Inner projections for two particles in a two-dimensional trap, with dipolar repulsion

Two particles in ℝ² have H = ½(p₁² + p₂² + r₁² + r₂²) + V in oscillator units, with V = 30/r³ at distance r. E is the lowest level with relative angular momentum 5 (as for polarized fermions) and an unexcited centre of mass.

Bounds are rounded outwards (lower ones down, upper ones up). Gaps come from the printed numbers.

Write the state as f(r) times the free r⁵ exp(−r²/4). On f, H = 7 + K + V, and means ⟨…⟩ have the weight r¹¹ exp(−r²/2). Here Krᵏ = k rᵏ − k(k + 10) rᵏ⁻², so Kr = −11/r + r and Kr² = −24 + 2r². Its levels are 0, 2, 4, … ⟨Krᵏ⟩ = 0 and ⟨r⟩ = μ = (693/256)√(π/2) ≈ 3.392761 give ⟨r⁻¹⟩ = (1/11)μ, ⟨r²⟩ = 12, ⟨r³⟩ = 13μ, ⟨r⁴⟩ = 168, ⟨r⁵⟩ = 195μ, ⟨r⁶⟩ = 2688 and ⟨r⁷⟩ = 3315μ.

Schwarz's inequality gives V ≥ |g⟩⟨g|/⟨g²/V⟩ for any g. Choosing g = (K − ε)f makes this weaker repulsion solvable: it lifts as many of K's levels above ε as the quadratic form G = ⟨fg⟩ + ⟨g²/V⟩ has negative directions. Try f = 1, with Kf = 0 and 1/V = r³/30:
⟨r³f²⟩ = ⟨r³⟩ = 13μ.
So G ≈ 1.4702ε² − ε, negative from 0 to 0.680. Hence E − 7 ≥ 0.680.

At ε = 0.846, one level must be lifted:
f = 1 − 1.2r + 0.03r²
g = 13.2/r − 1.566 − 0.1848r + 0.03462r²
⟨fg⟩ ≈ ⟨13.2/r − 17.406 + 2.0904r + 0.2094r² − 0.047088r³ + 0.0010386r⁴⟩ ≈ −5.6320
⟨g²/V⟩ ≈ ⟨5.808r − 1.37808r² − 0.0808788r³ + 0.0497587r⁴ − 0.00247596r⁵ − 0.000426518r⁶ + 0.0000399515r⁷⟩ ≈ 5.6252.
G ≈ −0.0068 < 0, so E − 7 ≥ 0.846. Bazley's projection on 1, 2, 4, 8 and 16 of K's eigenfunctions gives 0.680, 0.819, 0.8451, 0.846866 and 0.846897062.

Building f from the first n of 1, r, r², …, with Rayleigh–Ritz in the same, encloses E − 7. Gaps are relative to V's shift of this level, about 0.847.
n | lower | upper | gap | time
2 | 0.8458 | 0.8472 | 0.17% | 7 ms
3 | 0.846875 | 0.846909 | 0.0040% | 9 ms
4 | 0.846877 | 0.846907 | 0.0035% | 10 ms
6 | 0.8468935 | 0.8468980 | 0.00053% | 20 ms
8 | 0.84689688 | 0.84689715 | 3.2×10⁻⁵% | 30 ms
12 | 0.84689711374 | 0.84689711413 | 4.6×10⁻⁸% | 60 ms
So 7.84689711374 ≤ E ≤ 7.84689711413.